Frustrating spins 1/2 on a triangulated polyhedron with 10 vertices

All 10 sites have spin s = 1/2. H = Σ J Sᵢ·Sⱼ over 24 bonds:
J = 1 on 1–5, 2–5, 2–6, 2–8, 3–4, 3–5, 3–8, 4–10, 5–7, 5–10, 6–7, 7–8, 8–9, 8–10
J = x on 1–2, 1–3, 2–3, 4–5, 4–8, 5–6, 6–8, 7–9, 7–10, 9–10
As x rises from 0, bound the first point x* at which the ground state's total spin changes.

Bounds are rounded outwards (lower ones down, upper ones up), and the intercepts and slopes of the states' lines are rounded up. Percentages come from the printed bounds.

Write H = A + xB. For x ≤ 0, Lieb–Mattis applies to the sublattices {1,2,3,7,9,10} and {4,5,6,8}, of spins 6×1/2 = 3 and 4×1/2 = 2, so S = 1. Let E be the lowest energy with S = 1, and F that of the other 5 sectors. Certified diagonalization (<0.1 s) gives, at x = 0:
S | multiplets | energy ≥ | slope ⟨B⟩ ≤
0 | 42 | −4.897 | 1.210
1 | 90 | −5.186 | 2.006
2 | 75 | −4.212 | 1.948
3 | 35 | −2.787 | 1.508
4 | 9 | −0.119 | 2.019
The one sector left out has energy ≥ 3.499.

Split B into solvable pieces, with S(…) summing spins:
  S(4,6)·S(5,8) ≥ −1×(1 + 1) = −2
  0.5 S(1,2,3)² ≥ 0.5×(1/2)×(3/2) = 0.375; likewise S(7,9,10)²
Subtract the squares' s(s+1) terms, 3×0.75 = 2.25. So B ≥ −2 + 2×0.375 − 2.25 = −3.5. By Weyl, F ≥ −4.897 − 3.5x while E's state at x = 0 gives E ≤ −5.185 + 2.006x, so x* ≥ 0.288/5.506 ≥ 0.0523.

E and F are concave, so they lie above their chords and below their states' lines ⟨A⟩ + x⟨B⟩. The spin holds while one of E's lines is under F's chords, and has changed once one of F's lines is under E's chords. A coarse scan first finds the spin changed at x = 0.5, so start there.
x = 0.5: E ≥ −4.382 with line −4.874 + 0.985x, and F ≥ −4.437 (S = 0) with line −4.722 + 0.574x.
  −5.185 + 2.006x minus F's chord is −0.288 at 0 and 0.255 at 0.5, so x* ≥ 0.5×0.288/0.543 ≥ 0.26.
  −4.722 + 0.574x minus E's chord is 0.464 at 0 and −0.053 at 0.5, so x* ≤ 0.5×0.464/0.517 ≤ 0.45.
x = 0.4: E ≥ −4.497 with line −5.02 + 1.31x, and F ≥ −4.503 (S = 0) with line −4.796 + 0.736x.
  −5.02 + 1.31x minus F's chord is −0.123 at 0 and 0.007 at 0.4, so x* ≥ 0.4×0.123/0.13 ≥ 0.378.
  −4.796 + 0.736x minus E's chord is 0.39 at 0 and −0.0046 at 0.4, so x* ≤ 0.4×0.39/0.3946 ≤ 0.396.
x = 0.39: E ≥ −4.5102 with line −5.0319 + 1.3382x, and F ≥ −4.5095 (S = 0) with line −4.802 + 0.7504x.
  [0, 0.39] is safe: at worst, at 0.39, −4.5100 < −4.5095.
  −5.0319 + 1.3382x minus F's chord is −0.000502 at 0.39 and 0.00638 at 0.4, so x* ≥ 0.39 + 0.01×0.000502/0.006882 ≥ 0.3907.
  −4.802 + 0.7504x minus E's chord is 0.000856 at 0.39 and −0.00484 at 0.4, so x* ≤ 0.39 + 0.01×0.000856/0.005696 ≤ 0.3916.

So 0.3907 ≤ x* ≤ 0.3916. The width is 0.23% of the lower end, and Weyl's bound reached 13% of that end. To first order in x, S = 0 would cross at (−4.897 + 5.186)/(2.006 − 1.21) ≈ 0.363. Classical spins start to cant near 0.341. Further diagonalization finds a ground state with S = 0 at x = 0.393, 0.5, 1 and 1.5; S = 1 at x = 2, 3, 5 and 10.